From DQG towards DQG+T1+T2, one inequality at a time: BO₂ with O1–B–O2 at 135°, (7e, 6o)

The model geometry is linear, with these bond lengths in Å: each B–O 1.26. From there the angle O1–B–O2 is set to 135°. H is the Coulomb Hamiltonian of 7 electrons in the 6 natural orbitals of a ²A₂ CASSCF/cc-pVDZ solution, with 7 inner orbitals (4 a₁, 3 b₂) kept full. This finite model is defined by its integrals in double precision, and its lower bounds say nothing about the continuum.

Orbitals (C2v labels; main atomic weights):
1 (a₁): in-plane π(B–O); O 2p 71%, B 2p 18%
2 (b₂): nonbonding; O 2p 93%
3 (b₁): π(B–O); O 2p 68%, B 2p 31%
4 (a₂): nonbonding π; O 2p 100%
5 (a₁): in-plane π*(B–O); B 2p 49%, O 2p 28%
6 (b₁): π*(B–O); B 2p 68%, O 2p 30%

The determinant Φ with occupations |222100⟩ and unpaired spins up lies at −174.3606 hartree. E is H's lowest doublet eigenvalue, in millihartree (mEh) from there, and −E will be called the correlation energy. Starting from the DQG lower bound, how much does each short violated inequality of type T1 or T2 buy?

Energy bounds are rounded outwards (lower ones down, upper ones up). The gaps and percentages that follow come from the printed numbers.

⟨H⟩ is linear in the one- and two-electron density matrices (the moments), so its minimum under conditions that every state obeys is a lower bound, here certified in interval arithmetic. The minimizing moments are called the optimum. With annihilators a, occupations n = a†a and their total N, ⟨B†B⟩ ≥ 0 for any linear combination B of monomials aa (D), a†a† (Q) or a†a (G). For aaa (T1) or a†aa (T2), the three-electron terms cancel in ⟨B†B + BB†⟩ ≥ 0. With S_z = S = 1/2, the sum rules are ⟨X(N↑ − 4)⟩ = ⟨X(N↓ − 3)⟩ = ⟨XS₊⟩ = 0 for X = 1 or a†a.

Full CI (51 ²A₂ functions) gives a state Ψ with the leading weights |222100⟩ 0.890, |211210⟩ 0.038, |221101⟩ 0.035, |121111⟩ 0.011, |220102⟩ 0.0075, |022120⟩ 0.0074 and occupations 1.969, 1.948, 1.895, 1.039, 0.081, 0.067. Ψ proves E ≤ −112.809 and is numerically exact, so a lower bound's gap to that is its own slack. DQG gives E ≥ −123.82, a gap of 9.8% of the correlation energy, and DQG+T1+T2 gives E ≥ −113.553 (0.66%, in 0.7 s). Each step below finds a few monomials that expose a violation in the last optimum, imposes the condition on all their combinations (a small block of its matrix), and minimizes again. Progress is given as a share of the way from DQG to DQG+T1+T2. Moments are uncertified, and those of the DQG optimum include the occupations 1.947, 1.902, 1.890, 1.084, 0.098, 0.079.

Step 1. The optimum violates T1 on orbitals 3 [π(B–O)], 4 [nonbonding π] and 6 [π*(B–O)]. For B = a₆↓a₄↓a₃↓ (braces are anticommutators), {B†, B} = n₃↓n₄↓n₆↓ + (1−n₃↓)(1−n₄↓)(1−n₆↓) = 1 − n₃↓ − n₄↓ − n₆↓ + n₃↓n₄↓ + n₃↓n₆↓ + n₄↓n₆↓ has the mean 0.001 in Ψ, but −0.012 in that optimum. Then E ≥ −123.44, up by 0.38, and 3.7% of the way.

Step 2. The optimum violates T2 on orbitals 1 [in-plane π(B–O)] and 4 [nonbonding π]. For B = a†₁↑a₄↓a₁↓, {B†, B} = (1−n₁↑)n₁↓n₄↓ + n₁↑(1−n₁↓)(1−n₄↓) = n₁↑ − n₁↑n₁↓ − n₁↑n₄↓ + n₁↓n₄↓ has the mean 0.007 in Ψ, but −0.006 in that optimum. Then E ≥ −123.32, up by 0.12, and 4.9% of the way.

Step 3. The optimum violates T1 on orbitals 1 [in-plane π(B–O)], 2 [nonbonding], 3 [π(B–O)], 5 [in-plane π*(B–O)] and 6 [π*(B–O)]. Take B₁ = a₆↓a₂↓a₁↓ and B₂ = a₅↓a₃↓a₂↓.
rounded mean of | Ψ | after step 2
{B₁†, B₁} = n₁↓n₂↓n₆↓ + (1−n₁↓)(1−n₂↓)(1−n₆↓) = 1 − n₁↓ − n₂↓ − n₆↓ + n₁↓n₂↓ + n₁↓n₆↓ + n₂↓n₆↓ | 0.019 | 0.038
{B₂†, B₂} = n₂↓n₃↓n₅↓ + (1−n₂↓)(1−n₃↓)(1−n₅↓) | 0.011 | 0.002
{B₁†, B₂} = −[n₂↓ + (1−n₂↓)]a†₁↓a†₆↓a₅↓a₃↓ = −a†₁↓a†₆↓a₅↓a₃↓ | 0.012 | 0.016
In the last column the cross term's size exceeds the Cauchy–Schwarz limit √(0.038×0.002) = 0.009. For B = B₁ − 2B₂, ⟨B†B + BB†⟩ = 0.038 + 4×0.002 − 4×0.016 = −0.018, against 0.015 in Ψ. Then E ≥ −123.18, up by 0.14, and 6.2% of the way.

Step 4. The optimum violates T1 on orbitals 1 [in-plane π(B–O)], 2 [nonbonding] and 5 [in-plane π*(B–O)]. Take B₁ = a₂↓a₂↑a₁↓ and B₂ = a₅↓a₅↑a₁↓.
rounded mean of | Ψ | after step 3
{B₁†, B₁} = n₁↓n₂↑n₂↓ + (1−n₁↓)(1−n₂↑)(1−n₂↓) = 1 − n₁↓ − n₂↑ − n₂↓ + n₁↓n₂↑ + n₁↓n₂↓ + n₂↑n₂↓ | 0.938 | 0.911
{B₂†, B₂} = n₁↓n₅↑n₅↓ + (1−n₁↓)(1−n₅↑)(1−n₅↓) | 0.005 | 0.001
{B₁†, B₂} = [n₁↓ + (1−n₁↓)]a†₂↑a†₂↓a₅↓a₅↑ = a†₂↑a†₂↓a₅↓a₅↑ | −0.056 | −0.081
In the last column the cross term's size exceeds the Cauchy–Schwarz limit √(0.911×0.001) = 0.030. For B = B₁ + 8B₂, ⟨B†B + BB†⟩ = 0.911 + 64×0.001 − 16×0.081 = −0.321, against 0.362 in Ψ. Then E ≥ −123.07, up by 0.11, and 7.3% of the way.

Step 5. The optimum violates T1 on orbitals 1 [in-plane π(B–O)], 2 [nonbonding], 3 [π(B–O)], 4 [nonbonding π] and 5 [in-plane π*(B–O)]. Take B₁ = a₃↓a₂↓a₁↓ and B₂ = a₅↓a₄↓a₁↓.
rounded mean of | Ψ | after step 4
{B₁†, B₁} = n₁↓n₂↓n₃↓ + (1−n₁↓)(1−n₂↓)(1−n₃↓) = 1 − n₁↓ − n₂↓ − n₃↓ + n₁↓n₂↓ + n₁↓n₃↓ + n₂↓n₃↓ | 0.8962 | 0.8586
{B₂†, B₂} = n₁↓n₄↓n₅↓ + (1−n₁↓)(1−n₄↓)(1−n₅↓) | 0.0198 | 0.0143
{B₁†, B₂} = [n₁↓ + (1−n₁↓)]a†₂↓a†₃↓a₅↓a₄↓ = a†₂↓a†₃↓a₅↓a₄↓ | −0.1255 | −0.1223
In the last column the cross term's size exceeds the Cauchy–Schwarz limit √(0.8586×0.0143) = 0.1108. For B = B₁ + 6B₂, ⟨B†B + BB†⟩ = 0.8586 + 36×0.0143 − 12×0.1223 = −0.0942, against 0.1030 in Ψ. Then E ≥ −123.01, up by 0.06, and 7.9% of the way.

Step 6. The optimum violates T2 on orbitals 1 [in-plane π(B–O)] and 3 [π(B–O)]. For B = a†₁↑a₃↓a₁↓, {B†, B} = (1−n₁↑)n₁↓n₃↓ + n₁↑(1−n₁↓)(1−n₃↓) = n₁↑ − n₁↑n₁↓ − n₁↑n₃↓ + n₁↓n₃↓ has the mean 0.004 in Ψ, but −0.003 in that optimum. Then E ≥ −122.99, up by 0.02, and 8.1% of the way.

Step 7. The optimum violates T2 on orbitals 1 [in-plane π(B–O)], 3 [π(B–O)], 5 [in-plane π*(B–O)] and 6 [π*(B–O)]. Take B₁ = a†₅↑a₆↓a₁↓ and B₂ = a†₁↑a₃↓a₁↓.
rounded mean of | Ψ | after step 6
{B₁†, B₁} = n₁↓(1−n₅↑)n₆↓ + (1−n₁↓)n₅↑(1−n₆↓) = n₅↑ − n₁↓n₅↑ + n₁↓n₆↓ − n₅↑n₆↓ | 0.0237 | 0.0329
{B₂†, B₂} = (1−n₁↑)n₁↓n₃↓ + n₁↑(1−n₁↓)(1−n₃↓) | 0.0043 | 0.0000
{B₁†, B₂} = [n₁↓ + (1−n₁↓)]a†₁↑a†₆↓a₅↑a₃↓ = a†₁↑a†₆↓a₅↑a₃↓ | −0.0063 | −0.0089
In the last column B₂ has a mean square of about zero, which by Cauchy–Schwarz leaves no room for such a cross term. For B = B₁ + 3B₂, ⟨B†B + BB†⟩ = 0.0329 + 9×0.0000 − 6×0.0089 = −0.0205, against 0.0246 in Ψ. Then E ≥ −122.94, up by 0.05, and 8.6% of the way.

Step 8. The optimum violates T2 on orbitals 1 [in-plane π(B–O)], 2 [nonbonding], 4 [nonbonding π], 5 [in-plane π*(B–O)] and 6 [π*(B–O)]. Take B₁ = a†₆↑a₂↓a₁↓ and B₂ = a†₄↑a₅↓a₁↓.
rounded mean of | Ψ | after step 7
{B₁†, B₁} = n₁↓n₂↓(1−n₆↑) + (1−n₁↓)(1−n₂↓)n₆↑ = n₆↑ + n₁↓n₂↓ − n₁↓n₆↑ − n₂↓n₆↑ | 0.9215 | 0.8982
{B₂†, B₂} = n₁↓(1−n₄↑)n₅↓ + (1−n₁↓)n₄↑(1−n₅↓) | 0.0028 | 0.0011
{B₁†, B₂} = −[n₁↓ + (1−n₁↓)]a†₂↓a†₄↑a₆↑a₅↓ = −a†₂↓a†₄↑a₆↑a₅↓ | 0.0404 | 0.0543
In the last column the cross term's size exceeds the Cauchy–Schwarz limit √(0.8982×0.0011) = 0.0314. For B = B₁ − 11B₂, ⟨B†B + BB†⟩ = 0.8982 + 121×0.0011 − 22×0.0543 = −0.1633, against 0.3715 in Ψ. Then E ≥ −122.93, up by 0.01, and 8.7% of the way.

Some later steps, taken in the same way:
step | type | the block's lowest eigenvalue | E ≥ | of the way | gap over −E
10 | T2 | −0.0022 | −122.90 | 9.0% | 8.9%
15 | T1 | −0.0013 | −122.57 | 12% | 8.7%
20 | T2 | −0.0015 | −122.36 | 14% | 8.5%
30 | T1 | −0.00084 | −122.08 | 17% | 8.2%
40 | T1 | −0.00086 | −121.83 | 19% | 8.0%

At step 10, withdrawing the block of step 1, 2, 3, 4, 5, 6, 7 or 8 would cost 0.86, under 0.01, 0.25, 0.02, 0.09, under 0.01, 0.07 or 0.03 mEh. After step 40, the whole matrices still have an eigenvalue of −0.0060 in T1 and −0.011 in T2.